The second gap of the optical superlattice −6 cos 6x + 10 cos 8x

An atom on the infinite line has H = −d²/dx² + V with V = −6 cos 6x + 10 cos 8x, of period π, in recoil units. Bound the gap between bands 2 and 3.

Bounds are rounded outwards (lower ones down, upper ones up). Percentages, and bounds on the gap for this V, come from the printed numbers.

V is even, so by Floquet theory gap n lies between the levels aₙ and bₙ that grow out of cos nx and sin nx. Here they are a₂ and b₂, of period π. Subdividing the period proves V ≥ v = −14.7, against −16 from the amplitudes alone.

a₂ is the second level among 1, cos 2x, cos 4x, …, where
V × 1 = −6 cos 6x + 10 cos 8x
V cos 2x = −3 cos 4x + 5 cos 6x − 3 cos 8x + 5 cos 10x
V cos 4x = −3 cos 2x + 5 cos 4x − 3 cos 10x + 5 cos 12x
V cos 6x = −3 + 5 cos 2x − 3 cos 12x + 5 cos 14x
V cos 8x = 5 − 3 cos 2x − 3 cos 14x + 5 cos 16x
Twice the mean of f(H − E)g, for f and g up to cos 8x, is the matrix

  [−2E, 0, 0, −6, 10]
  [0, 4 − E, −3, 5, −3]
  [0, −3, 21 − E, 0, 0]
  [−6, 5, 0, 36 − E, 0]
  [10, −3, 0, 0, 64 − E]

At E = 2.84 its pivots in Gaussian elimination (exact in sign) are −5.68, 1.16, 10.4, 1.87 and −11.9. As two are negative, min–max gives a₂ < 2.84. On the omitted waves H − E ≥ q² + v − E, where q ≥ 10 is the wave number. So the Schur complement is at least the matrix minus Σ uuᵀ/(q² + v − E), with u each wave's column of couplings. For the lower bound take E = 2.59:

omitted | u | denominator
cos 10x | (0, 5, −3, 0, 0) | 100 − 14.7 − 2.59 = 82.71
cos 12x | (0, 0, 5, −3, 0) | 144 − 14.7 − 2.59 = 126.71
cos 14x | (0, 0, 0, 5, −3) | 196 − 14.7 − 2.59 = 178.71
cos 16x | (0, 0, 0, 0, 5) | 256 − 14.7 − 2.59 = 238.71

The entries that change are
(2, 2): 1.41 − 25/82.71 ≈ 1.10774
(2, 3): −3 + 15/82.71 ≈ −2.81864
(3, 3): 18.41 − 9/82.71 − 25/126.71 ≈ 18.10389
(3, 4): 0 + 15/126.71 ≈ 0.11838
(4, 4): 33.41 − 9/126.71 − 25/178.71 ≈ 33.19908
(4, 5): 0 + 15/178.71 ≈ 0.08393
(5, 5): 61.41 − 9/178.71 − 25/238.71 ≈ 61.25491

The pivots become −5.18, 1.11, 10.9, 2.50 and 18.6. As only one is negative, a₂ ≥ 2.59.

b₂ is the lowest level among sin 2x, sin 4x, sin 6x, …, where
V sin 2x = 3 sin 4x − 5 sin 6x − 3 sin 8x + 5 sin 10x
V sin 4x = 3 sin 2x − 5 sin 4x − 3 sin 10x + 5 sin 12x
V sin 6x = −5 sin 2x − 3 sin 12x + 5 sin 14x
V sin 8x = −3 sin 2x − 3 sin 14x + 5 sin 16x
V sin 10x = 5 sin 2x − 3 sin 4x − 3 sin 16x + 5 sin 18x
Up to sin 10x the matrix is

  [4 − E, 3, −5, −3, 5]
  [3, 11 − E, 0, 0, −3]
  [−5, 0, 36 − E, 0, 0]
  [−3, 0, 0, 64 − E, 0]
  [5, −3, 0, 0, 100 − E]

At E = 1.79 its pivots are 2.21, 5.14, 13.9, 44.3 and −2.74. As one is negative, b₂ < 1.79. For the lower bound take E = 1.74:

omitted | u | denominator
sin 12x | (0, 5, −3, 0, 0) | 144 − 14.7 − 1.74 = 127.56
sin 14x | (0, 0, 5, −3, 0) | 196 − 14.7 − 1.74 = 179.56
sin 16x | (0, 0, 0, 5, −3) | 256 − 14.7 − 1.74 = 239.56
sin 18x | (0, 0, 0, 0, 5) | 324 − 14.7 − 1.74 = 307.56

The entries that change are
(2, 2): 9.26 − 25/127.56 ≈ 9.0640
(2, 3): 0 + 15/127.56 ≈ 0.1176
(3, 3): 34.26 − 9/127.56 − 25/179.56 ≈ 34.0502
(3, 4): 0 + 15/179.56 ≈ 0.0835
(4, 4): 62.26 − 9/179.56 − 25/239.56 ≈ 62.1055
(4, 5): 0 + 15/239.56 ≈ 0.0626
(5, 5): 98.26 − 9/239.56 − 25/307.56 ≈ 98.1411

The pivots become 2.26, 5.08, 14.0, 45.0 and 1.76. As none is negative, b₂ ≥ 1.74.

So 0.8 ≤ a₂ − b₂ ≤ 1.1. With other numbers of waves in each sector:

waves | b₂ | a₂ | uncertainty/gap | time
2 | [1.2, 2.9] | [−0.7, 4.1] | 735% | 5 ms
3 | [1.65, 2.24] | [2.3, 3.5] | 202% | 3 ms
4 | [1.68, 2.11] | [2.59, 2.87] | 80% | 3 ms
5 | [1.745, 1.782] | [2.59, 2.84] | 32% | 3 ms
6 | [1.7492, 1.7520] | [2.632, 2.645] | 1.8% | 3 ms
7 | [1.7493, 1.7505] | [2.6336, 2.6362] | 0.43% | 2 ms
8 | [1.74942, 1.74980] | [2.63378, 2.63415] | 0.085% | 3 ms
9 | [1.749441, 1.749460] | [2.63379, 2.63394] | 0.019% | 2 ms
10 | [1.74944236, 1.74944283] | [2.6338010, 2.6338080] | 0.00084% | 3 ms

The gap therefore lies in [0.88435817, 0.88436564].

No sum of the steps 6 and 8 takes wave number −2 to 2, so this gap opens only through scattering that includes a backward step.

Changing one amplitude:

amplitude of cos 8x | a₂ − b₂
−10 | [−0.408, −0.407]
0 | 0, as the period shortens
5 | [0.390, 0.391]
10 | [0.884, 0.885]
20 | [2.03, 2.04]
30 | [3.16, 3.17]